Ground-state bootstrap of three planar rotors with antiferromagnetic coupling

The angles φⱼ have period 2π, and nⱼ = −i ∂/∂φⱼ has no cut-off. H = n₁² + n₂² + n₃² + V, with
  V = −6 cos 2φ₁ + 4 cos(φ₁ − φ₃) + 4 cos(φ₁ − φ₂) − 4 cos 2φ₃.
Bound the ground energy E₀ on both sides.

Bounds are rounded outwards (lower ones down, upper ones up). Gaps and growth factors come from the printed numbers.

The ground state is invariant under (φ₁, φ₂, φ₃) → (−φ₁, −φ₂, −φ₃) and (φ₁, φ₂, φ₃) → (φ₁ + π, φ₂ + π, φ₃ + π). For an angle θ, write i[H, θ] = 2κm with [θ, m] = i, and V′ = i[m, V]. The stationarity of m sin tθ is the recursion 2κt⟨m cos tθ m⟩ = ⟨V′ sin tθ⟩ − ½κt³⟨cos tθ⟩. For instance, at t = 1:
  θ = 2φ₁: κ = 4, m = 0.5n₁, V′ = 6 sin 2φ₁ − 2 sin(φ₁ − φ₃) − 2 sin(φ₁ − φ₂)
    ⟨m cos θ m⟩ = 0.375 − 0.25⟨cos 2φ₁⟩ − 0.125⟨cos(φ₁ + φ₂)⟩ − 0.125⟨cos(φ₁ + φ₃)⟩ − 0.375⟨cos 4φ₁⟩ + 0.125⟨cos(3φ₁ − φ₃)⟩ + 0.125⟨cos(3φ₁ − φ₂)⟩
  θ = φ₁ − φ₃: κ = 2, m = 0.5n₁ − 0.5n₃, V′ = 6 sin 2φ₁ − 4 sin(φ₁ − φ₃) − 2 sin(φ₁ − φ₂) − 4 sin 2φ₃
    ⟨m cos θ m⟩ = −0.5 + 1.25⟨cos(φ₁ + φ₃)⟩ − 0.25⟨cos(φ₁ − φ₃)⟩ − 0.25⟨cos(φ₂ − φ₃)⟩ − 0.75⟨cos(3φ₁ − φ₃)⟩ + 0.5⟨cos(2φ₁ − 2φ₃)⟩ + 0.25⟨cos(2φ₁ − φ₂ − φ₃)⟩ − 0.5⟨cos(φ₁ − 3φ₃)⟩
  θ = φ₁ − φ₂: κ = 2, m = 0.5n₁ − 0.5n₂, V′ = 6 sin 2φ₁ − 2 sin(φ₁ − φ₃) − 4 sin(φ₁ − φ₂)
    ⟨m cos θ m⟩ = −0.5 + 0.75⟨cos(φ₁ + φ₂)⟩ − 0.25⟨cos(φ₁ − φ₂)⟩ − 0.25⟨cos(φ₂ − φ₃)⟩ − 0.75⟨cos(3φ₁ − φ₂)⟩ + 0.25⟨cos(2φ₁ − φ₂ − φ₃)⟩ + 0.5⟨cos(2φ₁ − 2φ₂)⟩

For a real periodic F, H is the local energy ε = (H exp F)/exp F plus a positive form in the operators ∂ⱼ − ∂ⱼF. Take
  F = 0.7 cos 2φ₁ − 0.3 cos(φ₁ − φ₃) − 0.6 cos(φ₁ − φ₂) + 0.6 cos 2φ₃
  ∂₁F = −1.4 sin 2φ₁ + 0.3 sin(φ₁ − φ₃) + 0.6 sin(φ₁ − φ₂)
  ∂₂F = −0.6 sin(φ₁ − φ₂)
  ∂₃F = −0.3 sin(φ₁ − φ₃) − 1.2 sin 2φ₃
  ε = −2.15 − 3.2 cos 2φ₁ + 0.84 cos(φ₁ + φ₂) + 0.78 cos(φ₁ + φ₃) + 3.4 cos(φ₁ − φ₃) + 2.8 cos(φ₁ − φ₂) − 0.18 cos(φ₂ − φ₃) − 1.6 cos 2φ₃ + 0.98 cos 4φ₁ − 0.42 cos(3φ₁ − φ₃) − 0.84 cos(3φ₁ − φ₂) + 0.09 cos(2φ₁ − 2φ₃) + 0.18 cos(2φ₁ − φ₂ − φ₃) + 0.36 cos(2φ₁ − 2φ₂) − 0.36 cos(φ₁ − 3φ₃) + 0.72 cos 4φ₃
A sum of squares proves ε ≥ −11.8, so E₀ ≥ −11.8. With more harmonics,
  F = 0.78 cos 2φ₁ − 0.32 cos(φ₁ + φ₂) − 0.32 cos(φ₁ − φ₃) − 0.82 cos(φ₁ − φ₂) + 0.61 cos 2φ₃ − 0.04 cos 4φ₁ + 0.04 cos(3φ₁ − φ₂)
  ε = −2.859 − 2.4992 cos 2φ₁ + 0.6584 cos(φ₁ + φ₂) + 0.8896 cos(φ₁ + φ₃) + 3.36 cos(φ₁ − φ₃) + 2.672 cos(φ₁ − φ₂) − 0.1024 cos(φ₂ + φ₃) − 0.2624 cos(φ₂ − φ₃) − 1.56 cos 2φ₃ + 0.5512 cos 4φ₁ − 0.6304 cos(3φ₁ + φ₂) − 0.0512 cos(3φ₁ + φ₃) − 0.4992 cos(3φ₁ − φ₃) − 0.9304 cos(3φ₁ − φ₂) + 0.1024 cos(2φ₁ + 2φ₂) + 0.1024 cos(2φ₁ + φ₂ − φ₃) + 0.1024 cos(2φ₁ − 2φ₃) + 0.0384 cos(2φ₁ − φ₂ + φ₃) + 0.2624 cos(2φ₁ − φ₂ − φ₃) + 0.698 cos(2φ₁ − 2φ₂) − 0.3904 cos(φ₁ − 3φ₃) + 0.7442 cos 4φ₃ − 0.2496 cos 6φ₁ + 0.0512 cos(5φ₁ + φ₂) + 0.0512 cos(5φ₁ − φ₃) + 0.3184 cos(5φ₁ − φ₂) − 0.0384 cos(4φ₁ − φ₂ − φ₃) − 0.1312 cos(4φ₁ − 2φ₂) + 0.0128 cos 8φ₁ − 0.0192 cos(7φ₁ − φ₂) + 0.008 cos(6φ₁ − 2φ₂)
Now ε ≥ −11.03, so E₀ ≥ −11.03.

At level L, an operator O combines products of up to L of V's exponentials, and of up to L − 1 with one nⱼ. Every state has ⟨O†O⟩ ≥ 0, and the ground state is stationary and has ⟨O†[H, O]⟩ ≥ 0 too. The least and greatest ⟨H⟩ that they allow bound E₀, by exactly checked semidefinite duals. The gap is from the lower bound to the best trial energy, relative to the zero-point energy, E₀ − min V ≈ 7.91.

L | operators | lower, from ⟨O†O⟩ alone | lower | upper | gap | seconds
1 | 12 | −10.71 | −10.63 | none | 0.068 | 0.1
2 | 64 | −10.122 | −10.104 | −2.29 | 0.0015 | 7

Trial states give E₀ ≤ −10.00 (a product state) and E₀ ≤ −10.092 (all |nⱼ| ≤ 9). With constraints left out at level 2:

restriction | lower | distance from the best trial energy grows by
no exponential multiplies an nⱼ | −10.192 | ×8.3
no product of two exponentials | −10.152 | ×5.0
no new operator uses φ₁ − φ₃ | −10.126 | ×2.8
no new operator uses φ₁ − φ₂ | −10.22 | ×11
no new operator uses 2φ₃ | −10.115 | ×1.9

The constraints bound other means too. The last two columns are uncertified.

mean of | certified at level 2, with ⟨H⟩ ≤ the trial energy | an optimum of ⟨O†O⟩ ≥ 0 at level 1 | product state
cos(φ₁ − φ₂) | [−0.785, −0.774] | −0.79 | −0.76
cos(φ₁ − φ₃) | [−0.8572, −0.8514] | −0.86 | −0.85
cos 2φ₁ | [0.7376, 0.7424] | 0.74 | 0.75
cos 2φ₃ | [0.6810, 0.6868] | 0.69 | 0.69
n₁² | [1.705, 1.734] | 1.44 | 1.74
n₁n₂ | [−0.179, −0.159] | −0.13 | 0 within 10⁻⁴
n₃² | [1.302, 1.336] | 1.15 | 1.33

Second-order perturbation theory gives −14.50, which is provably too low. The harmonic approximation min V + ½Σω, with min V ≈ −18 and ω ≈ 2.62, 6.14, 8.21, gives −9.515, which is provably too high.